Entropy of a three-state model with exclusions up to second neighbours on the square lattice

Each site of the infinite square lattice is in one of the states a, b, c. Nearest neighbours may not form the pair bc, and diagonal neighbours may not form the pairs ac or cc, in either order. All allowed configurations have weight 1. Bound κ = lim Z^(1/N), where Z sums these weights on a rectangle of N sites with free boundaries. The entropy per site is ln κ.

Bounds are rounded outwards (lower ones down, upper ones up). Gaps and percentages come from the printed numbers.

Let λₙ and μₙ be the growth factors of Z per row on an open strip and on a cylinder, with rows of n sites. Building Z column by column instead uses a matrix S that is symmetric, because the weights are mirror symmetric. Rayleigh's principle for S, with half of a strip as trial vector, gives κ^(n−m) ≥ λₙ/λₘ for odd m < n, and tr Sⁿ gives κⁿ ≤ μₙ for even n (Calkin–Wilf).

Each growth factor is the top eigenvalue of a transfer matrix T. Rows equivalent under spatial symmetry form one class, as do those joined by a slash, which continue alike. Entry (i, j) sums the weights of all rows of class j that can follow one of class i. Rows that are forbidden, or that nothing can follow, are left out.

Strip of 1, on a, b, c: T = [1 1 1; 1 1 0; 1 0 1] has the characteristic factor x² − 2x − 1, so λ₁ = 1 + √2 ≈ 2.4142.
Strip of 2, on aa/bb, ab, ac: T = [2 2 0; 2 2 1; 0 1 0] has the characteristic factor x³ − 4x² − x + 2, so λ₂ ≈ 4.1249. Closing it changes nothing, so μ₂ = λ₂.
Strip of 3, on aaa/aab/bbb, aac/bac, aba, abb, aca, bab, cac: T = [4 0 1 2 0 1 0; 0 0 1 1 0 0 0; 4 4 1 2 0 1 1; 4 2 1 2 0 1 0; 0 0 0 0 0 1 0; 4 0 1 2 1 1 0; 0 0 1 0 0 0 0], so λ₃ ≈ 8.2887.
Cylinder of 3, on aaa/aab/bbb, aac, abb: T = [5 0 3; 0 0 1; 5 1 3] has the characteristic factor x³ − 8x² − x + 5, so μ₃ ≈ 8.0471.
Strip of 4, on aaaa/aaab/aabb/baab/bbbb, aaac/baac/bbac, aaba/abbb, aaca/acab, abab, abac, abba, acac, babb, caac: T = [7 0 4 0 2 0 1 0 2 0; 0 0 2 0 1 0 1 0 0 0; 7 3 4 0 2 1 1 0 2 0; 0 0 0 0 1 0 0 0 1 0; 7 3 4 2 2 1 1 1 2 0; 0 0 2 0 1 1 1 0 0 0; 7 6 4 0 2 2 1 0 2 1; 0 0 0 0 1 0 0 0 0 0; 7 0 4 2 2 0 1 0 2 0; 0 0 0 0 0 0 1 0 0 0], so λ₄ ≈ 16.586.
Cylinder of 4, on aaaa/aaab/aabb/bbbb, aaac/abac, abab, abbb, acac: T = [10 0 2 4 0; 0 0 1 1 0; 10 4 2 4 1; 10 2 2 4 0; 0 0 1 0 0] maps (63, 8, 65, 64, 4) to (1016, 129, 1052, 1032, 65), so 129/8 ≤ μ₄ ≤ 65/4. Numerically, μ₄ ≈ 16.134.
Cylinder of 6, on aaaaaa/aaaaab/aaaabb/aaabbb/aabaab/aabbbb/bbbbbb, aaaaac/aaabac/aabaac/aabbac/abbbac, aaabab/aababb/abbbbb, aaacac/abacac, aacaac, ababab, ababac, ababbb, abbabb, acacac: T = [29 0 24 0 0 2 0 6 3 0; 0 0 4 0 0 1 0 2 1 0; 29 7 24 0 0 2 1 6 3 0; 0 0 0 0 0 1 0 1 0 0; 0 0 0 0 0 0 0 0 1 0; 29 21 24 6 0 2 3 6 3 1; 0 0 4 0 0 1 1 2 1 0; 29 14 24 2 0 2 2 6 3 0; 29 14 24 0 1 2 2 6 3 0; 0 0 0 0 0 1 0 0 0 0] maps (62, 8, 63, 2, 1, 65, 8, 64, 64, 1) to (4016, 509, 4080, 129, 64, 4221, 517, 4148, 4145, 65), so 509/8 ≤ μ₆ ≤ 65. Numerically, μ₆ ≈ 64.766.

Each eigenvalue lies between a Rayleigh quotient and the largest ratio (Tv)ᵢ/vᵢ of a positive vector (Collatz–Wielandt), and what follows uses those enclosures unrounded, or the exact values. The table takes the best m, and gives the least gap so far in ln κ over the entropy, Δ ≈ 0.695 per site.
n | m | κ ≥ | κ ≤ | gap/Δ | time
2 | 1 | 1.7085 | 2.0310 | 25% | <0.01 s
3 | 1 | 1.8529 | – | 13% | <0.01 s
4 | 3 | 2.0010 | 2.0042 | 0.23% | <0.01 s
5 | 3 | 2.0025 | – | 0.12% | <0.01 s
6 | 5 | 2.003926 | 2.003971 | 0.0032% | <0.01 s
7 | 5 | 2.003948 | – | 0.0017% | <0.01 s
8 | 7 | 2.00396779 | 2.00396843 | 4.6×10⁻⁵% | 0.04 s
9 | 7 | 2.00396811 | – | 2.3×10⁻⁵% | 0.03 s
10 | 9 | 2.0039683907 | 2.0039684000 | 6.7×10⁻⁷% | 0.8 s

Parity matters here: λ₃/λ₂ = 2.0094 exceeds κ and μ₃^(1/3) = 2.003914 is below κ. In ln κ, the row n = 4 lies 0.21% of Δ below the best lower bound and 0.017% above the best upper one, whereas the naive λ₄^(1/4) = 2.018 lies 1.0% above the upper.

Altogether 0.6951294099 ≤ ln κ ≤ 0.6951294147. Averaging each interaction independently, like Pauling, gives κ ≈ 3 × (7/9)² × 4/9 = 0.80658, whose logarithm lies 131% of Δ below the lower bound.